Bosons with frustrated hopping on the checkerboard lattice at filling 1

Each site of the infinite checkerboard lattice (a square lattice with both diagonals in every second square) holds any number of bosons, n = b†b. A site has 4 square bonds and 2 diagonal bonds.
H = Σ_square K_ij + Σ_diagonal K_ij + Σ u_i, with K_ij = b_i†b_j + h.c. and u = 6n(n − 1).
Bound e, the lowest energy per site at mean density ⟨n⟩ = 1.

Bounds and percentage ranges are rounded outwards (lower ends down, upper ends up). Gaps and other percentages come from the printed numbers.

Anderson's bound writes H as a sum of overlapping cluster Hamiltonians h, each at least its lowest level. Single bonds need no chemical potential here. Each h conserves N = Σ n, so small N can be diagonalized (levels at or near the minimum are rounded down, to certified floors). For the tail of large N, h is bounded by a sum of one-site floors, since ±K_ij ≤ n_i + n_j.
A square bond has h = K₁₂ + (1/6)(u₁ + u₂). On |0, 2⟩, |1, 1⟩, |2, 0⟩ it is [2, √2, 0; √2, 0, √2; 0, √2, 2]. For N = 0…2 the lowest levels are 0, −1, −1.2361. For whole n the floor is n² − 2n ≥ n − 2 on each end, so h ≥ N − 4, which is at least −1 from N = 3 on.
A diagonal bond has the same h as a square bond.
So e ≥ 2 × (−1.2361) − 1.2361 ≥ −3.709.

Trial states bound e from above. The best Gutzwiller product of one-site states that was found has n = 1. On-site energy 0 and hopping 0 give e ≤ 0.000. Products of clusters of 2 sites, holding 1/4 of the square bonds, give −0.162. Those of 3 sites, holding 1/3 of the square bonds and 1/3 of the diagonal bonds, give −0.256. Those of 4 sites, holding 1/2 of the square bonds and 1/2 of the diagonal bonds, give −0.325.

In the table, a cluster's bonds first have equal weights within a class, each with its share of its ends. Then each u, n and bond gets its own weight. The chemical potential is optimized for every entry. Sectors up to the listed N (lower for a row's smaller clusters) are certified one by one. A 4-clique is four mutually bonded sites. Gaps from the reweighted bounds to −0.325 are relative to T = 0.534, the size of the hopping energy in the cluster product.
clusters | sites | N ≤ | states in the largest sector | e ≥ (equal) | e ≥ (reweighted) | gap | seconds
bonds | 2, 2 | 24 | 25 | −3.709 | −3.709 | 634% | 0.3
pairs of adjacent bonds of one class | 3, 3 | 6 | 28 | −3.215 | −3.176 | 534% | 0.2
triangles | 3 | 6 | 28 | −1.492 | −1.492 | 219% | 0.07
4-rings + diagonal bonds | 4, 2 | 8 | 165 | −3.225 | −3.213 | 541% | 0.2
4-cliques | 4 | 8 | 165 | −0.962 | −0.962 | 119% | 0.09

At the optimum the 4-site cluster has N = 4, and P(n) ≈ 0.038, 0.924, 0.037, 0.001, <0.001, …, against 0.017, 0.966, 0.017, <0.001, … in the cluster product. Thus −0.962 ≤ e ≤ −0.325, and the Gutzwiller bound is too high by 60% to 181% of T.

With the hopping scaled by s, using reweighted 4-cliques:
s | e ≥ | Gutzwiller e ≤ | its largest |⟨b⟩|
1/4 | −0.099 | 0.000 | 0
1/2 | −0.326 | 0.000 | 0
3/4 | −0.622 | 0.000 | 0
5/4 | −1.332 | −0.064 | 0.52
3/2 | −1.725 | −0.248 | 0.67
2 | −2.556 | −0.805 | 0.80
As e is concave in s, the true hopping energy at s = 1 is at least (−2.556 + 0.325)/1 = −2.231 and at most (−0.325 + 0.099)/0.75 < −0.301.